Anharmonic zero-point energy of GaF₂

In dimensionless normal coordinates q ∈ ℝ³, without rotational and Coriolis terms, model GaF₂ by H = Σωᵢ(pᵢ² + qᵢ²)/2 + V₃ + V₄ + 0.008Σqᵢ⁶, with pᵢ = −i∂ᵢ. In cm⁻¹, ω₁ = 659 (Ga–F stretch), ω₂ = 619 (Ga–F stretch) and ω₃ = 171 (bend), and

V₃ = −78q₁²q₂ − 23q₂³ − 10q₂²q₃ + 21q₂q₃² − 3.3q₃³,
V₄ = 1.6q₁⁴ + 7.9q₁²q₂² − 4.6q₁²q₃² + 0.88q₂⁴ − 3.6q₂²q₃² + 0.65q₃⁴.

These are the leading terms, rounded, of a fit to B3LYP/def2-TZVPP gradients, and the sextic wall is added by hand. Bound the lowest eigenvalue E. All claims are about this model, not about experiment.

Bounds, including any figure marked "at least", are rounded outwards (lower ones down, upper ones up), and the threshold for t is rounded up. Widths and percentages come from the printed numbers.

The wall is needed. Without it, the potential along q = t(0, 1, 1) is 395t² − 15.3t³ − 2.07t⁴, negative beyond t = 10.7, so a wave packet moved out there has arbitrarily low energy.

The harmonic ground state has energy 724.5, plus ¾(1.6 + 0.88 + 0.65) + ¼(7.9 − 4.6 − 3.6) = 2.2725 from V₄ and 0.045 from the wall. So E ≤ 726.8175. At second order, V₃'s mean slopes lower this by 63²/1238 + 9.95²/342 = 3.495, and its three-quantum states by 1.147 (0.785 from q₁²q₂). The result, 722.176, is no bound.

For polynomials Wᵢ(q), ‖(∂ᵢ + Wᵢ)ψ‖² ≥ 0 says that pᵢ² ≥ ∂ᵢWᵢ − Wᵢ². So E ≥ L if the potential plus Σωᵢ(∂ᵢWᵢ − Wᵢ²)/2 − L is a sum of squares. A semidefinite program finds W and Gram matrices of sizes 13 and 7, which are then made exact and checked. The slack is the distance from L to the best upper bound, 722.222, relative to the 4.60 by which the harmonic state lies above that.

terms in Wᵢ | coefficients | L | slack | time
linear | 7 | 404.9 | 6900% | 100 ms
linear, and qᵢ², qᵢ³ | 12 | 625.5 | 2100% | 100 ms
any quadratic (without qᵢ³) | 17 | 655.9 | 1440% | 100 ms
cubic in qᵢ and one other mode | 30 | 721.52 | 15% | 100 ms
any cubic | 33 | 721.52 | 15% | 100 ms

Ritz's method gives E ≤ 723.35 with up to 2 quanta (10 states), 722.225 with up to 4 quanta (35 states) and 722.222 with up to 6 quanta (84 states). Up to 14 quanta change none of these digits.

The last certificate's largest terms are

W₁ ≈ 0.999q₁ − 0.077q₁q₂ − 0.004q₁q₃² + 0.004q₁q₃ + 0.002q₁q₂²
W₂ ≈ 0.998q₂ − 0.072 − 0.043q₁² − 0.037q₂² + 0.02q₃²
W₃ ≈ 0.995q₃ + 0.048q₂q₃ − 0.031 − 0.022q₂² − 0.019q₃²

To first order, −78q₁²q₂ calls for 2·(−78)/1937 = −0.081 as the coefficient of q₁q₂ in W₁; the optimum has −0.077. The dual program is a relaxation: it minimizes the energy over moments of q that obey just these inequalities. The next table gives the fall in L when one Wᵢ alone is kept linear, and uncertified moments for linear W / cubic W / the best Ritz state.

mode | loss | ⟨q⟩ | ⟨q²⟩ | ⟨q⁴⟩
1 (659) | 100 | 0 | 0.837 / 0.505 / 0.504 | 68.81 / 0.57 / 0.76
2 (619) | 85 | 0.022 / 0.102 / 0.102 | 0.877 / 0.517 / 0.516 | 44.67 / 0.65 / 0.81
3 (171) | 3.3 | 0.158 / 0.060 / 0.060 | 1.748 / 0.507 / 0.507 | 177.42 / 0.79 / 0.77

Of the first row's slack, the second row (one-mode terms) removes 70%, and the fourth (those and pairs of modes) 99.78%. For this model of GaF₂, 721.52 ≤ E ≤ 722.222, a width of 0.097% of E. The harmonic value 724.5 is too high by at least 2.2, and the second-order one is not excluded. With the wall raised from 0.008, the same methods give [721.91, 722.32] (width 0.41) at 0.024 and [722.30, 722.66] (width 0.36) at 0.08.

Gaps and ratios use the printed bounds unless stated. Intermediate decimals and uncertified values are each rounded from full precision, but the second-order result uses the printed terms. The final lower bound is the row 'any cubic', and needs its whole certificate, not just the terms printed.